Energy bounds for the spin-½ XX chain with nickel-mean bonds

An infinite chain has spins Sₙ of length ½ (ħ = 1). A bond of type A adds 0.25 (SˣₙSˣₙ₊₁ + SʸₙSʸₙ₊₁) to H, and one of type B adds SˣₙSˣₙ₊₁ + SʸₙSʸₙ₊₁. The letters are those of the infinite word that A → ABBB, B → A generates. Bound the ground-state energy per site, e.

Bounds are rounded outwards (lower ones down, upper ones up). Gaps come from the printed bounds.

The word begins ABBBAAAABBBABBBABBBABBBA. The letter counts transform by [[1, 1], [3, 0]], with leading eigenvalue (1 + √13)/2, so A and B have frequencies (−1 + √13)/6 and (7 − √13)/6. Counting longer words in the substituted ones gives theirs likewise. Share each term equally among the windows of three spins that hold it. H is the sum of the windows' operators, so e is at least the mean of their lowest levels.

bonds | frequency | operator | lowest level
AA | (−5 + 2√13)/9 | 0.125 (Sˣ₁Sˣ₂ + Sʸ₁Sʸ₂) + 0.125 (Sˣ₂Sˣ₃ + Sʸ₂Sʸ₃) | −√2/16 ≈ −0.0884
AB | (7 − √13)/18 | 0.125 (Sˣ₁Sˣ₂ + Sʸ₁Sʸ₂) + 0.5 (Sˣ₂Sˣ₃ + Sʸ₂Sʸ₃) | −√17/16 ≈ −0.2577
BA | (7 − √13)/18 | 0.5 (Sˣ₁Sˣ₂ + Sʸ₁Sʸ₂) + 0.125 (Sˣ₂Sˣ₃ + Sʸ₂Sʸ₃) | −√17/16 ≈ −0.2577
BB | (7 − √13)/9 | 0.5 (Sˣ₁Sˣ₂ + Sʸ₁Sʸ₂) + 0.5 (Sˣ₂Sˣ₃ + Sʸ₂Sʸ₃) | −√2/4 ≈ −0.3536

So e ≥ −0.2523.

On four spins equal shares give −0.2569. Shares may depend on the word, if they still add up along the chain. These optimized and rounded ones do better:

bonds | frequency | operator | lowest level
AAA | (−10 + 4√13)/27 | 0.1 (Sˣ₁Sˣ₂ + Sʸ₁Sʸ₂) + 0.1 (Sˣ₂Sˣ₃ + Sʸ₂Sʸ₃) + 0.05 (Sˣ₃Sˣ₄ + Sʸ₃Sʸ₄) | −√13/40 ≈ −0.0901
AAB | (−5 + 2√13)/27 | 0.1 (Sˣ₁Sˣ₂ + Sʸ₁Sʸ₂) + 0.2 (Sˣ₂Sˣ₃ + Sʸ₂Sʸ₃) + 0.2 (Sˣ₃Sˣ₄ + Sʸ₃Sʸ₄) | −√13/20 ≈ −0.1803
ABB | (7 − √13)/18 | 0.5 (Sˣ₂Sˣ₃ + Sʸ₂Sʸ₃) + 0.3 (Sˣ₃Sˣ₄ + Sʸ₃Sʸ₄) | −√34/20 ≈ −0.2915
BAA | (−5 + 2√13)/27 | 0.2 (Sˣ₁Sˣ₂ + Sʸ₁Sʸ₂) + 0.1 (Sˣ₂Sˣ₃ + Sʸ₂Sʸ₃) + 0.05 (Sˣ₃Sˣ₄ + Sʸ₃Sʸ₄) | −√29/40 ≈ −0.1346
BAB | (31 − 7√13)/54 | 0.2 (Sˣ₁Sˣ₂ + Sʸ₁Sʸ₂) + 0.2 (Sˣ₂Sˣ₃ + Sʸ₂Sʸ₃) + 0.2 (Sˣ₃Sˣ₄ + Sʸ₃Sʸ₄) | −√5/10 ≈ −0.2236
BBA | (7 − √13)/18 | 0.3 (Sˣ₁Sˣ₂ + Sʸ₁Sʸ₂) + 0.5 (Sˣ₂Sˣ₃ + Sʸ₂Sʸ₃) + 0.05 (Sˣ₃Sˣ₄ + Sʸ₃Sʸ₄) | −√149/40 ≈ −0.3052
BBB | (7 − √13)/18 | 0.3 (Sˣ₁Sˣ₂ + Sʸ₁Sʸ₂) + 0.4 (Sˣ₂Sˣ₃ + Sʸ₂Sʸ₃) + 0.3 (Sˣ₃Sˣ₄ + Sʸ₃Sʸ₄) | −√13/10 ≈ −0.3606

So e ≥ −0.2450.

On five spins equal shares give −0.2430. These optimized and rounded ones do better:

bonds | frequency | operator | lowest level
AAAA | (−5 + 2√13)/27 | 0.04 (Sˣ₁Sˣ₂ + Sʸ₁Sʸ₂) + 0.08 (Sˣ₂Sˣ₃ + Sʸ₂Sʸ₃) + 0.1 (Sˣ₃Sˣ₄ + Sʸ₃Sʸ₄) + 0.03 (Sˣ₄Sˣ₅ + Sʸ₄Sʸ₅) | −0.0845
AAAB | (−5 + 2√13)/27 | 0.04 (Sˣ₁Sˣ₂ + Sʸ₁Sʸ₂) + 0.08 (Sˣ₂Sˣ₃ + Sʸ₂Sʸ₃) + 0.04 (Sˣ₃Sˣ₄ + Sʸ₃Sʸ₄) + 0.02 (Sˣ₄Sˣ₅ + Sʸ₄Sʸ₅) | −√37/100 ≈ −0.0608
AABB | (−5 + 2√13)/27 | 0.04 (Sˣ₁Sˣ₂ + Sʸ₁Sʸ₂) + 0.06 (Sˣ₂Sˣ₃ + Sʸ₂Sʸ₃) + 0.1 (Sˣ₃Sˣ₄ + Sʸ₃Sʸ₄) + 0.06 (Sˣ₄Sˣ₅ + Sʸ₄Sʸ₅) | −0.0874
ABBB | (7 − √13)/18 | 0.12 (Sˣ₁Sˣ₂ + Sʸ₁Sʸ₂) + 0.6 (Sˣ₂Sˣ₃ + Sʸ₂Sʸ₃) + 0.44 (Sˣ₃Sˣ₄ + Sʸ₃Sʸ₄) + 0.28 (Sˣ₄Sˣ₅ + Sʸ₄Sʸ₅) | −0.5012
BAAA | (−5 + 2√13)/27 | 0.02 (Sˣ₁Sˣ₂ + Sʸ₁Sʸ₂) + 0.04 (Sˣ₂Sˣ₃ + Sʸ₂Sʸ₃) + 0.1 (Sˣ₃Sˣ₄ + Sʸ₃Sʸ₄) + 0.03 (Sˣ₄Sˣ₅ + Sʸ₄Sʸ₅) | −0.0666
BABB | (31 − 7√13)/54 | 0.12 (Sˣ₃Sˣ₄ + Sʸ₃Sʸ₄) + 0.06 (Sˣ₄Sˣ₅ + Sʸ₄Sʸ₅) | −3√5/100 ≈ −0.0671
BBAA | (−5 + 2√13)/27 | 0.06 (Sˣ₁Sˣ₂ + Sʸ₁Sʸ₂) + 0.1 (Sˣ₂Sˣ₃ + Sʸ₂Sʸ₃) + 0.04 (Sˣ₃Sˣ₄ + Sʸ₃Sʸ₄) + 0.03 (Sˣ₄Sˣ₅ + Sʸ₄Sʸ₅) | −0.0784
BBAB | (31 − 7√13)/54 | 0.06 (Sˣ₁Sˣ₂ + Sʸ₁Sʸ₂) + 0.12 (Sˣ₂Sˣ₃ + Sʸ₂Sʸ₃) | −3√5/100 ≈ −0.0671
BBBA | (7 − √13)/18 | 0.28 (Sˣ₁Sˣ₂ + Sʸ₁Sʸ₂) + 0.44 (Sˣ₂Sˣ₃ + Sʸ₂Sʸ₃) + 0.6 (Sˣ₃Sˣ₄ + Sʸ₃Sʸ₄) + 0.13 (Sˣ₄Sˣ₅ + Sʸ₄Sʸ₅) | −0.5028

So e ≥ −0.2346.

From above, cut the chain into blocks in symmetrized ground states, so that cut bonds average to zero. For example, open blocks have ground energies −0.125 for A, −0.500 for B, −0.280 for AAA, −0.637 for AAB, −0.800 for ABB, −1.008 for BAB and −1.118 for BBB. Optimized cuts give e ≤ −0.198 for blocks of up to 2 spins, −0.2252 for 4, −0.22529 for 6, −0.2272 for 8, −0.2277 for 10, −0.2281 for 12 and −0.2285 for 14. With up to six, the main blocks are BBB (75% of the spins) and AA (24%). After 8 substitutions A and B become blocks of 1159 and 508 spins that tile the chain with the frequencies of A and B. On them, matrix-product states of bond dimension 16 have energies of at most −264.79 and −117.29, so the mean energy over the mean length gives e ≤ −0.2293.

In the optimized lower bounds below, each window may pass to the next any operator on their common spins, which can beat the shares printed above. A gap is the distance to −0.2293, as a fraction of |e| ≈ 0.2293.

spins | words | equal shares | gap | optimized | gap | time
3 | 4 | −0.2523 | 10% | −0.2523 | 10% | 0.1 s
4 | 7 | −0.2569 | 12% | −0.244 | 6.4% | 0.5 s
5 | 9 | −0.2430 | 6.0% | −0.2341 | 2.1% | 0.8 s
6 | 10 | −0.245 | 6.8% | −0.2323 | 1.3% | 2 s

Hence −0.2323 ≤ e ≤ −0.2293. The lower bound comes from the optimized windows of six spins in this table, by a separate certificate that is not printed.